A particle in a polyiamond of 28 triangles

·· ·· ·· ·· ·· ·· ▲A ▼B ▲C
▼D ▲E ▼F ▲G ▼H ▲I ▼J ▲K ▼L
▲M ▼N ▲O ▼P ▲Q ▼R ▲S ·· ··
·· ·· ·· ▲T ▼U ▲V ▼W ▲X ··
·· ·· ·· ·· ▲Y ▼Z ▲a ▼b ··

These equilateral triangles of side 1 are joined along their common edges. Bound the lowest eigenvalue λ₁ of the continuum −∇² with hard walls. How fast do the bounds converge?

Bounds are rounded outwards (lower ones down, upper ones up), and the tabulated levels μ are rounded down. Gaps and errors come from the printed numbers.

The area is 7√3, so Faber–Krahn gives λ₁ ≥ 1.498. Along the three lattice directions, chord lengths ℓ are at most (5, 4, 4) in I; (4, 4, 4) in Q and R; (4, 4, 3) in S and U. Each chord costs at least π²/ℓ², |∇ψ|² is 2/3 of the three squared derivatives' sum, and no triangle, listed or not, has a smaller Σ1/ℓ² than the first, so λ₁ ≥ (2π²/3)(1/25 + 1/16 + 1/16) ≥ 1.085.

Crouzeix–Raviart functions are linear on each triangle and match only at edge midpoints. Their lowest level μ obeys μu = 16u − 4s, where s sums u over the other edges of an edge's two triangles. By Collatz–Wielandt, the largest s/u for any positive u on the 32 inner edges bounds μ from below:

edge | u | s | s/u ≤
AB | 7 | 21 + 3 = 24 | 3.429
AJ | 21 | 7 + 43 + 21 = 71 | 3.381
BC | 3 | 7 + 3 = 10 | 3.334
CL | 3 | 3 + 7 = 10 | 3.334
DE | 12 | 19 + 19 = 38 | 3.167
EF | 19 | 12 + 19 + 33 = 64 | 3.369
EN | 19 | 12 + 19 + 12 + 22 = 65 | 3.422
FG | 33 | 19 + 38 + 55 = 112 | 3.394
GH | 38 | 33 + 55 + 42 = 130 | 3.422
GP | 55 | 33 + 38 + 44 + 73 = 188 | 3.419
HI | 42 | 38 + 43 + 63 = 144 | 3.429
IJ | 43 | 21 + 42 + 63 + 21 = 147 | 3.419
IR | 63 | 42 + 43 + 77 + 53 = 215 | 3.413
JK | 21 | 21 + 43 + 7 = 71 | 3.381
KL | 7 | 3 + 21 = 24 | 3.429
MN | 12 | 19 + 22 = 41 | 3.417
NO | 22 | 19 + 12 + 44 = 75 | 3.410
OP | 44 | 55 + 22 + 73 = 150 | 3.410
PQ | 73 | 55 + 44 + 77 + 74 = 250 | 3.425
QR | 77 | 63 + 73 + 74 + 53 = 263 | 3.416
QU | 74 | 73 + 77 + 40 + 63 = 253 | 3.419
RS | 53 | 63 + 77 + 40 = 180 | 3.397
SW | 40 | 53 + 53 + 31 = 137 | 3.425
TU | 40 | 74 + 63 = 137 | 3.425
UV | 63 | 74 + 40 + 53 + 47 = 214 | 3.397
VW | 53 | 40 + 63 + 47 + 31 = 181 | 3.416
VZ | 47 | 63 + 53 + 21 + 24 = 161 | 3.426
WX | 31 | 40 + 53 + 13 = 106 | 3.420
Xb | 13 | 31 + 11 = 42 | 3.231
YZ | 21 | 47 + 24 = 71 | 3.381
Za | 24 | 47 + 21 + 11 = 79 | 3.292
ab | 11 | 13 + 24 = 37 | 3.364

So μ ≥ 16 − 4×24/7 = 16/7, from AB, HI and KL. Liu's bound 1/λ₁ ≤ 1/μ + (0.1893h)² allows for what such functions miss on triangles of side h. With h = 1 it gives λ₁ ≥ 2.112. From above, take a continuous piecewise linear ψ with these values on the lattice with h = 1/2, where dots lie on the wall:

                             ·   ·   ·
                           ·   1   1   ·
 ·   ·   ·   ·   ·   ·   ·   2   2   1   ·
   ·   2   6   9  11  10   6   2   1   ·
     ·   6  11  16  18  14   ·   ·   ·
   ·   3   6  10  17  20  13   ·
 ·   ·   ·   ·   ·  15  18  11   ·
               ·   6  13  15   8   ·
             ·   ·   ·  10  10   5   ·
                   ·   3   6   4   ·
                 ·   ·   ·   ·   ·

With Σψ² = 3780 and Σψψ′ = 9088 over neighbouring pairs, λ₁ ≤ 32(11340 − 9088)/(11340 + 9088) ≤ 3.528. On finer meshes, the same two methods give:

h | edges | μ | lower | upper | gap/upper | time
1/2 | 148 | 2.7747 | 2.7074 | 3.5164 | 23% | 9 ms
1/4 | 632 | 2.94988 | 2.9305 | 3.2268 | 9.2% | 20 ms
1/8 | 2608 | 3.02161 | 3.0165 | 3.1317 | 3.7% | 60 ms
1/16 | 10592 | 3.05134 | 3.05003 | 3.09659 | 1.5% | 0.6 s (also bounding λ₂ to λ₅)

Given λ₂ ≥ 4.68 from the last mesh, Lehmann–Goerisch with 2545 quartic functions narrows this to 3.07291 ≤ λ₁ ≤ 3.07323.

Against λ₁ ≈ 3.07307, halving h divides the lower bound's error by 2.56, 2.52 and 2.46 in turn, and the upper bound's by 2.88, 2.62 and 2.49. The widest corners are 300°, where ψ grows as r^(3/5), so the factor should tend to 2^(6/5) = 2.30 rather than 4.